Ground-state energy of soft matter in 3 dimensions with the dome-shaped repulsion max(0, 1 − (r/2.2)²)³

Identical classical particles lie in 3 dimensions at mean density 1, with the pair energy v(r) = max(0, 1 − (r/2.2)²)³. They may coincide. Bound e₀, the infimum of the energy per particle e over all periodic configurations, with any cell and any number of particles in it.

Bounds are rounded outwards (lower ones down, upper ones up). Unless stated otherwise, gaps come from the printed bounds, and shares of the gap are rounded so that they add up.

Poisson summation gives, for any smooth and rapidly falling radial h,
e = [ĥ(0) − h(0)]/2 + ½ Σ n (v − h)(r) + ½ Σ m ĥ(k),
where n is the mean number of partners at distance r, m ≥ 0 is the Bragg intensity at |k| > 0 (1 for each reciprocal vector of a lattice), and transforms use exp(−2πik·x). The first term is Cohn and Kumar's bound if h ≤ v and ĥ ≥ 0. Numerically v̂(0) = 6.7965, and v̂ dips to −0.081 at k = 0.68, so h = v isn't allowed. The bcc crystal has its first Bragg shell at 1.122, and putting that at the dip would take (1.122/0.68)³ = 4.5 particles per site.

The best trial crystal from a wider scan, and four of its rivals, with each pair on a site costing v(0) = 1. Both v and e use the unrounded r, and e covers all shells, with the tail bounded.
crystal | per site | first three r (n) on other sites | v(r) | e, at most
fcc | 5 | 1.919 (60), 2.714 (30), 3.324 (120) | 0.0136, 0, 0 | 2.409
ideal hcp | 5 | 1.919 (60), 2.714 (30), 3.134 (10) | 0.0136, 0, 0 | 2.409
bcc | 4 | 1.732 (32), 2 (24), 2.828 (48) | 0.0549, 0.00523, 0 | 2.442
bcc | 5 | 1.866 (40), 2.154 (30), 3.047 (60) | 0.0221, 6.89×10⁻⁵, 0 | 2.444
A15 | 4 | 1.587 (6), 1.775 (24), 1.944 (24) | 0.110, 0.0426, 0.0105 | 2.468

A certificate of degree 3. With x = 0.3πr² and y = πk²/0.3, the transform takes x, x², x³ times e⁻ˣ to 1.5 − y, 3.75 − 5y + y², 13.125 − 26.25y + 10.5y² − y³ times 0.3^(−3/2) e⁻ʸ. So
h = (0.999 + 0.128x + 0.00937x² − 0.0268x³) e⁻ˣ has
ĥ = 0.3^(−3/2) (0.8743875 + 0.52865y − 0.27203y² + 0.0268y³) e⁻ʸ.
Interval arithmetic proves h ≤ v and ĥ ≥ 0. It's nearly tight at r = 0 (v = 1.000, h = 0.9990), r = 1.91 (v = 0.01493, h = 0.01479) and k = 0.73 (ĥ = 0.00024). With ĥ(0) = 5.3214 it gives e₀ ≥ 2.16.

Higher degrees, verified in the same way, with the best of five widths. Gaps are relative to the correlation energy, 0.989, by which the upper bound undercuts the 3.398 of uncorrelated particles. The shells (uncertified) are the first with a weight over 0.001 in the relaxed optimum, the cheapest n, m ≥ 0 that obey Poisson's formula to that degree. No configuration need have them.
degree | x/πr² | r (n) | k (m) | lower bound | gap | seconds (for that width)
3 | 0.3 | 0 (3.34), 1.912 (67.6) | 0.727 (17.4) | 2.169 | 24% | 0.04
7 | 0.3 | 0 (3.68), 1.915 (63.7), 3.239 (170) | 0.685 (13.7), 1.192 (56.6) | 2.292 | 12% | 0.07
15 | 0.25 | 0 (3.72), 1.916 (63.3), 3.143 (120) | 0.681 (13.4), 1.118 (25.7) | 2.306 | 10% | 0.1
27 | 0.3 | 0 (3.72), 1.915 (63.2), 3.139 (117) | 0.681 (13.4), 1.115 (24.9) | 2.307 | 10% | 0.2
41 | 0.5 | 0 (3.72), 1.915 (63.2), 3.137 (117) | 0.681 (13.4), 1.115 (24.9) | 2.307 | 10% | 0.3
So 2.307 ≤ e₀ ≤ 2.409.

The gap, from unrounded values, shell by shell in the best trial state:
shell | n or m | share of gap
r = 0 | 4 | under 0.1%
r = 1.919 | 60 | 0.1%
r = 2.714 | 30 | 26.5%
k = 0.638 | 8 | 40.6%
k = 0.737 | 6 | 22.6%
k = 1.042 | 12 | 5.7%
Farther shells supply 4.5%.

The last h also proves e₀ ≥ 2.807ρ − 0.5 at every density ρ. If no two particles are closer than r₀, h ≤ v is only needed beyond it, and degree 41 gives e ≥ 2.341 for r₀ = 0.2, e ≥ 2.401 for r₀ = 0.3 and e ≥ 2.574 for r₀ = 0.5. So no configuration that keeps all particles 0.5 apart can reach e₀.